Zero-point energy of ⁸⁸Sr³⁵Cl from local energies

The ²Σ⁺ state of ⁸⁸Sr³⁵Cl, not rotating and with electron spin ignored, is modelled in cm⁻¹ on the whole line by

H = −0.9703 d²/dx² + V, V = 21690y² − 600y³ + 1700y⁴, y = 1 − e⁻ˣ < 1.

Here x = 1.2(r − 2.606) for a bond length r in Å, and the reduced mass 25.017 u gives the kinetic coefficient K = 0.9703. V was fitted to CCSD(T)/def2-TZVPP energies from 2.35 to 2.96 Å (rms error 1 cm⁻¹ about its unrounded minimum) and made to keep a single well outside that range; the rounded numbers define H.

Enclose the lowest eigenvalue E₀, and test the spectroscopic formulas for ⁸⁸Sr³⁵Cl against it. All claims are about this model, not about experiment.

Bounds, including any figure marked "at least", are rounded outwards (lower ones down, upper ones up). Slacks and percentages come from the printed numbers.

Expanding, V = 21690(x² − 1.028x³ + 0.7032x⁴ + …). Perturbation theory then gives levels Y₀₀ + ωₑ(v + ½) − ωₑxₑ(v + ½)², with ωₑ = 2√(0.9703·21690) = 290.143461, ωₑxₑ = 0.897880 and Dunham's constant Y₀₀ = 0.031711.

A Morse curve D(y − η)² has levels (2v + 1)√(KD)(1 − η) − K(v + ½)². With D = 21646.3 and η = 3.8×10⁻⁵, V minus that curve is about −3.126×10⁻⁵ + 1.645y + 43.7y² − 600y³ + 1700y⁴, which is at least −0.013 (lowest at y = −0.014). So

E₀ ≥ √(0.9703·21646.3)·0.999962 − 0.9703/4 − 0.013 ≥ 144.66.

For A = d/dx + W(y), H = K A†A + U with U = V − KW² + K(1 − y)dW/dy, so E₀ ≥ min U. A linear W repeats the Morse comparison. A term wy² in W would cancel the −600y³ at w ≈ −2.07, and keeps U bounded below for |w| < √(1700/0.9703) = 41.9. Take

W = −0.5138 + 149.56y − 2.06y²,
U ≈ 144.8619 + 0.007623y − 11.91y² − 2.114y³ + 1696y⁴.

U has minima 144.8410 at y = −0.059 and 144.8410 at y = 0.060, so E₀ ≥ 144.840. That removes 82% of the Morse bound's slack. It is still 0.039 under the best upper bound below, 144.8787765. In an uncertified grid solution the discarded K⟨A†A⟩ accounts for 2.6×10⁻⁵ cm⁻¹, and the rest is the mean of U above the bound.

From above, take φ = exp(−149.08x − 149.6e⁻ˣ). Integrating by parts, 299.2⟨yⁿ⁺¹⟩ = (1.04 − n)⟨yⁿ⟩ + n⟨yⁿ⁻¹⟩, so ⟨y⟩ = 0.003476, ⟨y²⟩ = 0.0033427107, ⟨y³⟩ = 1.251×10⁻⁵ and ⟨y⁴⟩ = 3.3435×10⁻⁵. The kinetic energy is 0.9703·149.08/2, and

E₀ ≤ ⟨H⟩ ≈ 72.326162 + 72.503395 − 0.007506 + 0.056839, at most 144.87889.

The local energy Hφ/φ ≈ 144.895 + 5.806y − 25.47y² − 600y³ + 1700y⁴ has variance σ² = 0.10691. Also V ≥ 21660(y − 0.0001)² − 0.1, which puts E₁ above 432.5. Temple's inequality, E₀ ≥ ⟨H⟩ − σ²/(E₁ − ⟨H⟩), then lowers ⟨H⟩ by 0.10691/(432.5 − 144.87889) ≈ 0.000372, to E₀ ≥ 144.87851.

Now multiply φ by a polynomial F(y). Any positive ψ gives Barta's bound E₀ ≥ min Hψ/ψ, which is the factorization with W = −ψ′/ψ; a linear program chooses F for it. Temple's bound uses the F of lowest energy (Ritz's). Each slack is the distance below 144.8787765, relative to the anharmonic shift |E₀ − ωₑ/2| = 0.193.

degree ≤ | Barta | slack | Temple | slack | Ritz (upper) | time
0 | 141.80 | 1600% | 144.87851 | 0.14% | 144.87889 | 100 ms
2 | 144.61 | 139% | 144.87854 | 0.12% | 144.87889 | 400 ms
4 | 144.846 | 17% | 144.8787762 | 0.00016% | 144.8787765 | 500 ms
6 | 144.87856 | 0.11% | 144.8787764 | 5.2×10⁻⁵% | 144.8787765 | 700 ms
8 | 144.878762 | 0.0075% | 144.8787764 | 5.2×10⁻⁵% | 144.8787765 | 1.4 s

Barta's certificate for degree ≤ 4 is F = 1 − 0.00616y + 0.017y² + 0.704y³ + 0.3y⁴. Its local energy dips to 144.8468 at y = −0.057 and 144.8469 at y = 0.056, while φ has an rms width of 0.058 in y. Sturm's theorem shows that neither F nor (H − 144.846)(Fφ)/φ has a root with y ≤ 1.

Barta's bound passes Temple's for φ alone at degree 6. For ⁸⁸Sr³⁵Cl the best enclosure is 144.8787764 ≤ E₀ ≤ 144.8787765 cm⁻¹. Hence ωₑ/2 = 145.072 is too high by at least 0.19, ωₑ/2 − ωₑxₑ/4 = 144.8473 is too low by at least 0.031 and ωₑ/2 − ωₑxₑ/4 + Y₀₀ = 144.878972 is too high by at least 0.00019.

Gaps and ratios use the printed bounds unless stated. Intermediate decimals and uncertified values are each rounded from full precision. The final lower bound is the table's at degree 6, and the worked certificates are lower rungs.